A massless particle in a linear potential with an exponential centre in one dimension: local-energy bounds for a nonlocal operator

In the continuum in one dimension (ħ = c = 1), H = |p| + V(r), where |p| = √(−∇²), r = |x| and V = r + e^(−3r). Bound the lowest level E for even parity and odd parity. Gaps are relative to the kinetic energy.

Bounds are rounded outwards (lower ones down, upper ones up). Gaps come from the printed numbers.

Dividing out x turns the odd sector into the radial problem in D = 3 dimensions, and the even one has D = 1. The kernel of |p| is negative off the diagonal, so Barta's inequality survives: E ≥ inf L, with L = V + (|p|ψ)/ψ, for any positive ψ. Take ψ = z^h Q(z), with z = a²/(a² + r²), h = (D + 1)/2 and a polynomial Q. Since z^h is the Poisson kernel, |p| acts on it by a derivative in a, and further derivatives give |p|z^(h+j) = z^h Tⱼ(z)/a, with T₀ = 2hz − 1 and Tⱼ₊₁ = Tⱼ + [Tⱼ/2 − (1 − z)(hTⱼ + zTⱼ′)]/(h + j). For each number of terms, a is chosen anew and linear programs choose Q, which is rounded to integers, and interval arithmetic proves each infimum. The tables show L at a few radii, the Ritz upper bound from the same functions, and the gap between the two bounds.

For even parity, D = 1, and the recursion starts with T₀ = −1 + 2z, T₁ = −1/2 − 2z + 4z², T₂ = −3/8 − 3z/4 − 3z² + 6z³ and T₃ = −5/16 − z/2 − z² − 4z³ + 8z⁴.
- a = 1.5 and Q = 1 give L = V + (−2 + 4z)/3 ≥ 1.24, tightest at r ≈ 0.62. This ψ has ⟨|p|⟩ = 1/3 and ⟨V⟩ ≈ 1.2031.
- a = 1 and Q = 9 − 4z give L = V + (−7 + 26z − 16z²)/Q ≥ 1.332, tightest at r ≈ 0.88.
- a = 1.5 and Q = 1 + 32z − 18z² give L = V + (−41 − 194z + 728z² − 432z³)/(6Q) ≥ 1.368, tightest at r ≈ 0.43.
- a = 1.2 and Q = 1 + 148z − 247z² + 149z³ + 8z⁴ − 32z⁵ give L ≥ 1.397, tightest at r ≈ 0.24 and 0.82.
- With four terms the search removed under 15% of the error, so no bound is listed.
terms | L(0.12) | L(0.3) | L(0.6) | L(1.5) | L(3) | lower | upper | gap | lower bound's time
1 | 1.476 | 1.322 | 1.248 | 1.511 | 2.600 | 1.24 | 1.5365 | 65% | 8 ms
2 | 1.427 | 1.342 | 1.338 | 1.445 | 2.470 | 1.332 | 1.4681 | 30% | 0.2 s
3 | 1.496 | 1.384 | 1.379 | 1.378 | 1.649 | 1.368 | 1.4175 | 11% | 0.2 s
6 | 1.430 | 1.402 | 1.408 | 1.406 | 1.550 | 1.397 | 1.4171 | 4.4% | 0.2 s
With up to eight terms Ritz reaches 1.4171, which leaves a gap of 4.4% of the kinetic energy, itself about 0.455.

For odd parity, D = 3, and the recursion starts with T₀ = −1 + 4z, T₁ = −1/4 − 2z + 6z², T₂ = −1/8 − z/2 − 3z² + 8z³ and T₃ = −5/64 − z/4 − 3z²/4 − 4z³ + 10z⁴.
- a = 1.5 and Q = 1 give L = V + (−2 + 8z)/3 ≥ 2.17, tightest at r ≈ 1.4. This ψ has ⟨|p|⟩ = 1 and ⟨V⟩ ≈ 1.3532.
- a = 2 and Q = 1 + 3z give L = V + (−7 − 8z + 72z²)/(8Q) ≥ 2.242, tightest at r ≈ 1.2.
- a = 2.5 and Q = 1 + 8z + 167z² give L = V + (−191 − 764z − 3624z² + 10688z³)/(20Q) ≥ 2.301, tightest at r ≈ 0.91.
- a = 2.5 and Q = 1 − 6z + 86z² − 11z³ give L = V + (−601 − 1552z − 18288z² + 46848z³ − 7040z⁴)/(160Q) ≥ 2.3044, tightest at r ≈ 0.80.
- a = 2 and Q = 10 − 111z + 1502z² − 2691z³ + 2152z⁴ − 678z⁵ give L ≥ 2.3099, tightest at r ≈ 0.63 and 1.4.
terms | L(0.2) | L(0.6) | L(1.2) | L(3) | L(6) | lower | upper | gap | lower bound's time
1 | 2.70 | 2.40 | 2.19 | 2.87 | 5.49 | 2.17 | 2.354 | 18% | 4 ms
2 | 2.501 | 2.306 | 2.243 | 2.828 | 5.319 | 2.242 | 2.3181 | 7.2% | 90 ms
3 | 2.462 | 2.311 | 2.302 | 2.417 | 3.013 | 2.301 | 2.3139 | 1.2% | 0.2 s
4 | 2.457 | 2.3107 | 2.3087 | 2.3447 | 2.546 | 2.3044 | 2.31366 | 0.88% | 0.2 s
6 | 2.4098 | 2.3102 | 2.3106 | 2.3118 | 2.593 | 2.3099 | 2.31358 | 0.35% | 0.3 s
With up to eight terms Ritz reaches 2.31357, which leaves a gap of 0.35% of the kinetic energy, itself about 1.05.

The step from even parity to odd parity is between 0.892 and 0.917.